Completing the square for a quartic-plus-sextic potential on the line

(a) A particle on the line has H = −d²/dx² + V with V = x⁶ − 9x⁴ (ħ²/2m = 1). E₀ is its lowest energy among odd states. Bound E₀ from below by factorizing H, and from above by a trial state.
(b) As in (a), with V = 2x⁶ − 9x⁴.
(c) As in (a), with V = 9x⁶ − 9x⁴.

Bounds are rounded outwards (lower ones down, upper ones up). Gaps, and the percentages by which bounds miss, come from the rounded numbers as printed.

(a) Writing ψ = xf(|x|) makes f a radial function in 3 dimensions, with ∇²f = f″ + 2f′/x and weight x². Below, x stands for |x|.

For real W(x), integrating ‖f′ + Wf‖² by parts gives H = A†A + U, with A = d/dx + W and U = V + div W − W², where div W = W′ + 2W/x (it is enough to treat f that vanish near x = 0). As A†A ≥ 0, E₀ ≥ inf U, and a number lies under U if the difference can be written with no negative term.

With W = ax³, U = (1 − a²)x⁶ − 9x⁴ + 5ax², and inf U is largest near a = 0.0694. For W = x³/6,
  div W = 5x²/6 and W² = x⁶/36
  U = 35x⁶/36 − 9x⁴ + 5x²/6
  U + 655/6 = 35x⁶/36 − 9x⁴ + 5x²/6 + 655/6 = (x² − 49/8)²(35x²/36 + 419/144) + x²/256 + 61/9216 ≥ 0
so E₀ ≥ −655/6 > −109.17.

With W = bx² + ax, U = x⁶ − (b² + 9)x⁴ − 2abx³ − a²x² + 4bx + 3a, and inf U is largest near a = −13.1 and b = 5.49. For W = 11x²/2 − 328x/25,
  div W = 22x − 984/25 and W² = 121x⁴/4 − 3608x³/25 + 107584x²/625
  U = x⁶ − 157x⁴/4 + 3608x³/25 − 107584x²/625 + 22x − 984/25
  U + 283/3 = (x − 5/2)²[(x − 8/5)²(x² + 41x/5 + 187029/60400) + (5043/60400)(x − 126/41)²] + (1/8)(x − 2)² + 31x/2000 + 1/1200 ≥ 0
so E₀ ≥ −283/3 > −94.34.

Upper bound. The mean energy of any trial state is at least E₀. Take f = φ = x^(79/2) e^(−7x²/2), so that f′/φ = 79/(2x) − 7x. Averaging over the normalized φ², ⟨xⁿ⁺²⟩/⟨xⁿ⟩ = (n + 82)/14, so ⟨1/x²⟩ = 7/40, ⟨x²⟩ = 41/7, ⟨x⁴⟩ = 246/7 and ⟨x⁶⟩ = 10578/49. Then
  kinetic = ⟨49x² − 553 + 6241/(4x²)⟩ = 287 − 553 + 43687/160 = 1127/160
  potential = ⟨x⁶ − 9x⁴⟩ = 10578/49 − 2214/7 = −4920/49
and E₀ ≤ 1127/160 − 4920/49 < −93.36.

So −94.34 ≤ E₀ ≤ −93.36, a gap of 6.9% of the height above the bottom of the well (14.3). Numerically (uncertified) E₀ ≈ −93.654. On the same scale the lower bounds −109.17 and −94.34 miss it by 109% and 4.8%, and the upper by 2.1%. In the numerical state, and for the last W, ⟨A†A⟩ makes up 2% of E₀ + 283/3 and ⟨U + 283/3⟩ the other 98%.

(b) With W = ax³, U = (2 − a²)x⁶ − 9x⁴ + 5ax², and inf U is largest near a = 0.270. For W = x³/4,
  div W = 5x²/4 and W² = x⁶/16
  U = 31x⁶/16 − 9x⁴ + 5x²/4
  U + 25 = 31x⁶/16 − 9x⁴ + 5x²/4 + 25 = (x² − 3)²(31x²/16 + 119/64) + (49/64)(x² − 23/7)² ≥ 0
so E₀ ≥ −25.

With W = bx³ + ax, U = (2 − b²)x⁶ − (2ab + 9)x⁴ + (5b − a²)x² + 3a, and inf U is largest near a = −3.51 and b = 1.41. For W = 7x³/5 − 69x/20,
  div W = 7x² − 207/20 and W² = 49x⁶/25 − 483x⁴/50 + 4761x²/400
  U = x⁶/25 + 33x⁴/50 − 1961x²/400 − 207/20
  U + 361/20 = x⁶/25 + 33x⁴/50 − 1961x²/400 + 77/10 = (x² − 3)²(x²/25 + 167/320) + (121/320)(x² − 31/11)² ≥ 0
so E₀ ≥ −361/20 = −18.05.

Upper bound. Take f = φ = x^(25/2) e^(−5x²/2), so that f′/φ = 25/(2x) − 5x. Averaging over the normalized φ², ⟨xⁿ⁺²⟩/⟨xⁿ⟩ = (n + 28)/10, so ⟨1/x²⟩ = 5/13, ⟨x²⟩ = 14/5, ⟨x⁴⟩ = 42/5 and ⟨x⁶⟩ = 672/25. Then
  kinetic = ⟨25x² − 125 + 625/(4x²)⟩ = 70 − 125 + 3125/52 = 265/52
  potential = ⟨2x⁶ − 9x⁴⟩ = 1344/25 − 378/5 = −546/25
and E₀ ≤ 265/52 − 546/25 = −21767/1300 < −16.74.

So −18.05 ≤ E₀ ≤ −16.74, a gap of 14% of the height above the bottom of the well (9.66). Numerically (uncertified) E₀ ≈ −17.345. On the same scale the lower bounds −25.00 and −18.05 miss it by 79% and 7.3%, and the upper by 6.3%. In the numerical state, and for the last W, ⟨A†A⟩ makes up 5% of E₀ + 361/20 and ⟨U + 361/20⟩ the other 95%.

(c) With W = ax, U = 9x⁶ − 9x⁴ − a²x² + 3a, and inf U is largest near a = 1.83. For W = 2x,
  div W = 6 and W² = 4x²
  U = 9x⁶ − 9x⁴ − 4x² + 6
  U − 8/5 = 9x⁶ − 9x⁴ − 4x² + 22/5 = 9x²(x² − 5/6)² + 6(x² − 41/48)² + 43/1920 ≥ 0
so E₀ ≥ 8/5 = 1.6.

Upper bound. The state f = e^(−ax²/2) has ⟨xⁿ⁺²⟩/⟨xⁿ⟩ = (n + 3)/(2a), and kinetic energy 3a/2. So ⟨H⟩ = 3a/2 + 945/(8a³) − 135/(4a²), which has a minimum near a = 3.13, and a = 3 gives E₀ ≤ 9/2 + 35/8 − 15/4 = 41/8 < 5.13.

A more flexible state does better. Take f = (1 + 5x²/2)φ with φ = e^(−9x²/4), so that f′/φ = x/2 − 45x³/4. Averaging over the normalized φ², ⟨xⁿ⁺²⟩/⟨xⁿ⟩ = (n + 3)/9, so ⟨x²⟩ = 1/3, ⟨x⁴⟩ = 5/27, ⟨x⁶⟩ = 35/243, ⟨x⁸⟩ = 35/243 and ⟨x¹⁰⟩ = 385/2187. Then
  norm = ⟨25x⁴/4 + 5x² + 1⟩ = 125/108 + 5/3 + 1 = 413/108
  kinetic = ⟨2025x⁶/16 − 45x⁴/4 + x²/4⟩ = 875/48 − 25/12 + 1/12 = 779/48
  potential = ⟨225x¹⁰/4 − 45x⁸/4 − 36x⁶ − 9x⁴⟩ = 9625/972 − 175/108 − 140/27 − 5/3 = 695/486
and E₀ ≤ (779/48 + 695/486)/(413/108) = 68659/14868 < 4.62.

So 1.60 ≤ E₀ ≤ 4.62, a gap of 52% of the height above the bottom of the well (5.78). Numerically (uncertified) E₀ ≈ 4.445. On the same scale the lower bound misses it by 49%, and the upper bounds 5.13 and 4.62 by 12% and 3.0%. In the numerical state, ⟨A†A⟩ makes up 22% of E₀ − 8/5 and ⟨U − 8/5⟩ the other 78%.